Frustrating spins 1/2 on a sawtooth ring of 4 triangles

All 8 sites have spin s = 1/2. H = Σ J Sᵢ·Sⱼ over 12 bonds:
J = 1 on 1–2, 1–8, 2–3, 3–4, 4–5, 5–6, 6–7, 7–8
J = x on 1–3, 1–7, 3–5, 5–7
As x rises from 0, bound the first point x* at which the ground state's total spin changes.

Bounds are rounded outwards (lower ones down, upper ones up), and the intercepts and slopes of the states' lines are rounded up.

Write H = A + xB. For x ≤ 0, Lieb–Mattis applies to the sublattices {1,3,5,7} and {2,4,6,8}, of spins 4×1/2 = 2 and 4×1/2 = 2, so S = 0. Let E be the lowest energy with S = 0, and F that of the other 4 sectors. Certified diagonalization (<0.1 s) gives, at x = 0:
S | multiplets | energy ≥ | slope ⟨B⟩ ≤
0 | 14 | −3.652 | 0.784
1 | 28 | −3.129 | 0.701
2 | 20 | −1.802 | 0.828
3 | 7 | −0.001 | 1.001
The one sector left out has energy ≥ 1.999.

Split B into solvable pieces, with S(…) summing spins:
  S(1,5)·S(3,7) ≥ −1×(1 + 1) = −2
So B ≥ −2. By Weyl, F ≥ −3.129 − 2x while E's state at x = 0 gives E ≤ −3.651 + 0.784x, so x* ≥ 0.522/2.784 ≥ 0.187.

E and F are concave, so they lie above their chords and below their states' lines ⟨A⟩ + x⟨B⟩. The spin holds while one of E's lines is under F's chords, and has changed once one of F's lines is under E's chords.
x = 2: E ≥ −4.303 with line −0.638 − 1.832x, and F ≥ −4.216 (S = 1) with line −0.508 − 1.853x.
  −3.651 + 0.784x minus F's chord is −0.522 at 0 and 2.133 at 2, so x* ≥ 2×0.522/2.655 ≥ 0.39.
x = 1: E ≥ −3.001 with line −2.571 − 0.428x, and F ≥ −2.709 (S = 1) with line −1.969 − 0.739x.
  [0, 1] is safe: at worst, where two of E's lines meet at 1.08/1.212, −2.952 < −2.755.
  −2.571 − 0.428x minus F's chord is −0.29 at 1 and 0.789 at 2, so x* ≥ 1 + 1×0.29/1.079 ≥ 1.26.
x = 1.5: E ≥ −3.415 with line −0.853 − 1.707x, and F ≥ −3.332 (S = 1) with line −0.886 − 1.63x.
  [1, 1.5] is safe: at worst, where two of E's lines meet at 1.718/1.279, −3.145 < −3.137.
  [1.5, 2] is safe: at worst, where two of E's lines meet at 0.215/0.125, −3.789 < −3.721.

So S = 0 for every x up to 2, and x* is larger, if it exists. Classical spins start to cant near 0.500. Further diagonalization finds a ground state with S = 0 at x = 3, 5 and 10.